Choosing moments to bound the energy of a C₁₂H₁₀ non-Kekulé diradical with two pentagons in the Hubbard model

The molecule is C₁₂H₁₀, with the SMILES [CH2]C1=C2C=CC=C2C([CH2])=C1C=C. Its 12 carbons, numbered in that order, have one π orbital each, and the 13 bonds are 1–2–…–9, 10–11–12, 2–10, 3–7 and 8–10. The Hamiltonian is H = −t Σ hᵢⱼ + U Σ nᵢ↑nᵢ↓, where hᵢⱼ = Σσ (c†ᵢσ cⱼσ + h.c.) hops along a bond. Here t = 1 and U = 2, so energies are in units of t.

E₀ is the lowest energy of this finite lattice model with 12 π electrons. Which of 11 families of constraints raise a lower bound on it most cheaply?

Bounds are rounded outwards (lower ones down, upper ones up). Unless stated otherwise, gaps and percentages come from the printed numbers.

The Hückel levels are −2.496, −1.744, −1.356, −1.100, −0.477, −0.463, 0, 0.738, 1.049, 1.592, 2.095 and 2.161, so 12 free electrons close a shell below a gap of 0.463, at a total of −15.27. With the interaction, the best determinant found, with Sᶻ = 1, gives E₀ ≤ −9.2916, and a Lanczos vector of spin 0 over 853,776 determinants gives E₀ ≤ −9.9775. Their difference, 0.6859, serves as the correlation energy.

A ground state makes the matrix ⟨A†B⟩ positive semidefinite for A, B in any list of operators, and has ⟨A†(Σnᵢ − 12)⟩ = 0, so the least ⟨H⟩ under these conditions is a lower bound. The first list has 1, cᵢσ, nᵢ, nᵢ↑nᵢ↓, cᵢ↑cᵢ↓, the spins Sᵢ and their adjoints. Averaging over spin rotations and the symmetry (1↔9, 2↔8, 3↔7, 4↔6) leaves 278 unknown moments, and the bound is −14.8047. No state has the optimal moments found. They make atom 11 empty, single and double with probabilities p₀ = 0.000, p₁ = 1.000 and p₂ = 0.000, for which Cauchy–Schwarz limits √(⟨h₁₀,₁₁⟩² + ⟨h₁₁,₁₂⟩²) to √(8p₁)(√p₀ + √p₂) = 0.00, yet they have √(1.071² + 1.618²) = 1.94.

At atom 2 the equations of motion are
  [c₂↑, H] = −c₁↑ − c₃↑ − c₁₀↑ + 2n₂↓c₂↑,
  [n₂↓c₂↑, H] = 2n₂↓c₂↑ − (n₂↓c₁↑ − S⁻₂c₁↓ + c†₁↓c₂↑c₂↓) − (n₂↓c₃↑ − S⁻₂c₃↓ + c†₃↓c₂↑c₂↓) − (n₂↓c₁₀↑ − S⁻₂c₁₀↓ + c†₁₀↓c₂↑c₂↓).
They suggest some of these 11 candidates, each taken together with adjoints, spin-rotated images and i ↔ j:
- Hubbard operators: nᵢ↓cᵢ↑ on the 12 atoms
- bond hops: c†ᵢσ cⱼσ′ on the 13 bonds
- spin-dressed electrons: Sᶻᵢcⱼ↑ + S⁻ᵢcⱼ↓ on the 13 bonds
- charge-dressed electrons: nᵢcⱼ↑ on the 13 bonds
- pair-dressed holes: c†ⱼ↓cᵢ↑cᵢ↓ on the 13 bonds
- electron triples: cᵢ↑cᵢ↓cⱼ↑ on the 13 bonds
- spin twists: Sᵢ×Sⱼ on the 13 bonds
- distant spin dressings: Sᶻᵢcₖ↑ + S⁻ᵢcₖ↓ on the 19 pairs i, k two bonds apart
- distant pairs: cᵢσ cₖσ′ on the 19 pairs i, k two bonds apart
- two-site density matrices: ρ ⪰ 0 on the 13 bonds
- three-site density matrices: ρ ⪰ 0 on the 19 connected triples

Each round tries every candidate left. The table gives the share of the remaining gap that it closes, and in brackets the moments that it adds. Of those that close at least 2% and a third of the round's largest share, the best per added moment is kept. A row ends when its family is kept. We stop after six rounds. Figures for sets whose bounds aren't printed use unrounded values.

candidate | round 1 | round 2 | round 3 | round 4 | round 5 | round 6
Hubbard operators | 81% (110) | 72% (87)
bond hops | 66% (379) | 52% (364) | 2% (364) | 5% (333) | 0.3% (283) | 1% (241)
spin-dressed electrons | 0% (311) | 39% (288) | 50% (422)
charge-dressed electrons | 52% (311) | 31% (288) | 12% (422) | 6% (667) | 6% (982) | 8% (880)
pair-dressed holes | 44% (294) | 19% (279) | 8% (413) | 8% (658) | 7% (974) | 11% (861)
electron triples | 0% (210) | 5% (194) | 0% (194) | 0% (183) | 0% (183) | 0.1% (121)
spin twists | 0% (41) | 13% (41) | 0% (41) | 2% (41) | <0.1% (41) | <0.1% (30)
distant spin dressings | 0% (549) | 12% (549) | 32% (695) | 40% (1055)
distant pairs | 1% (300) | 8% (300) | 0% (280) | 4% (280) | 0% (252) | 0% (241)
two-site density matrices | 32% (23)
three-site density matrices | 61% (750) | 43% (727) | 14% (696) | 13% (583) | 5% (543)

round | added | moments | largest block | seconds for the kept set | E₀ ≥ | gap/correlation energy
1 | two-site density matrices | 301 | 16 | 0.4 | −13.2780 | 481%
2 | Hubbard operators | 388 | 16 | 0.4 | −10.9169 | 137%
3 | spin-dressed electrons | 810 | 31 | 1.1 | −10.4484 | 69%
4 | distant spin dressings | 1865 | 51 | 6.7 | −10.2610 | 41%
5 | three-site density matrices | 2408 | 51 | 13 | −10.2482 | 39%
6 | pair-dressed holes | 3269 | 66 | 24 | −10.2179 | 35%

The spin-dressed electrons work together with the two-site density matrices: they raise the bound by under 0.001 in round 1, but by 1.281 in round 2. Once the Hubbard operators are in, the gain from bond hops falls from 1.704 to 0.019. Leaving one family out of the final set multiplies its gap by 1.00 (two-site density matrices), 2.6 (Hubbard operators), 2.0 (spin-dressed electrons), 1.50 (distant spin dressings), 1.10 (three-site density matrices) and 1.13 (pair-dressed holes).

Here are some uncertified moments of the optima found, beside the symmetry-averaged trial state's. Some spin correlations are left out.

moment | round 1 | round 2 | round 6 | trial state
⟨n₁⟩ | 0.991 | 0.984 | 0.954 | 0.882
⟨n₂⟩ | 1.006 | 0.985 | 0.973 | 0.949
⟨n₃⟩ | 1.019 | 1.030 | 1.055 | 1.143
⟨n₄⟩ | 1.003 | 1.003 | 1.039 | 1.109
⟨n₅⟩ | 1.007 | 1.012 | 1.043 | 1.128
⟨n₁↑n₁↓⟩ | 0.047 | 0.083 | 0.094 | 0.088
⟨n₂↑n₂↓⟩ | 0.054 | 0.160 | 0.171 | 0.170
⟨n₃↑n₃↓⟩ | 0.068 | 0.158 | 0.207 | 0.279
⟨n₄↑n₄↓⟩ | 0.062 | 0.130 | 0.182 | 0.244
⟨n₅↑n₅↓⟩ | 0.065 | 0.141 | 0.185 | 0.257
⟨h₁₂⟩ | 1.205 | 1.344 | 1.296 | 1.329
⟨h₂₃⟩ | 1.098 | 0.850 | 0.891 | 0.869
⟨h₂,₁₀⟩ | 0.942 | 0.880 | 0.884 | 0.857
⟨h₃₄⟩ | 1.151 | 1.075 | 1.108 | 1.141
⟨h₃₇⟩ | 0.828 | 0.940 | 0.890 | 0.999
⟨S₁·S₂⟩ | – | – | −0.293 | −0.280
⟨S₂·S₃⟩ | – | – | −0.114 | −0.102
⟨S₂·S₁₀⟩ | – | – | −0.109 | −0.085
⟨S₃·S₄⟩ | – | – | −0.222 | −0.179

The mean occupations per one-electron orbital, each rounded on its own, are:

level | round 1 | round 2 | round 6 | trial state
−2.496 | 1.990 | 1.978 | 1.965 | 1.969
−1.744 | 1.989 | 1.954 | 1.955 | 1.952
−1.356 | 1.993 | 1.926 | 1.936 | 1.937
−1.100 | 1.992 | 1.893 | 1.909 | 1.920
−0.477 | 1.840 | 1.511 | 1.628 | 1.849
−0.463 | 1.552 | 1.495 | 1.513 | 1.827
0.000 | 0.416 | 0.926 | 0.744 | 0.228
0.738 | 0.116 | 0.143 | 0.111 | 0.115
1.049 | 0.084 | 0.090 | 0.090 | 0.079
1.592 | 0.002 | 0.036 | 0.064 | 0.052
2.095 | 0.017 | 0.023 | 0.044 | 0.036
2.161 | 0.010 | 0.024 | 0.040 | 0.035

With the multipliers checked in interval arithmetic, the families kept give −10.2179 ≤ E₀ ≤ −9.9775. For other values of U, here is the bracket with the first list and Hubbard operators, and the share of it that one more family closes.

U | 1 | 4 | 8 | 16
E₀ ≤ | −12.405 | −6.842 | −3.915 | −2.037
E₀ ≥ | −12.731 | −8.344 | −5.447 | −3.076
bond hops | 0% | 1% | 1% | 1%
spin-dressed electrons | 56% | 52% | 56% | 61%
charge-dressed electrons | 17% | 14% | 16% | 15%
pair-dressed holes | 9% | 6% | 4% | 2%
electron triples | 0% | 0% | 0% | 0%
spin twists | 0% | 0% | 0% | 0%
distant spin dressings | 49% | 26% | 19% | 10%
distant pairs | 0% | 0% | 0% | 0%
two-site density matrices | 0% | 0% | 0% | 0%
three-site density matrices | 20% | 16% | 21% | 26%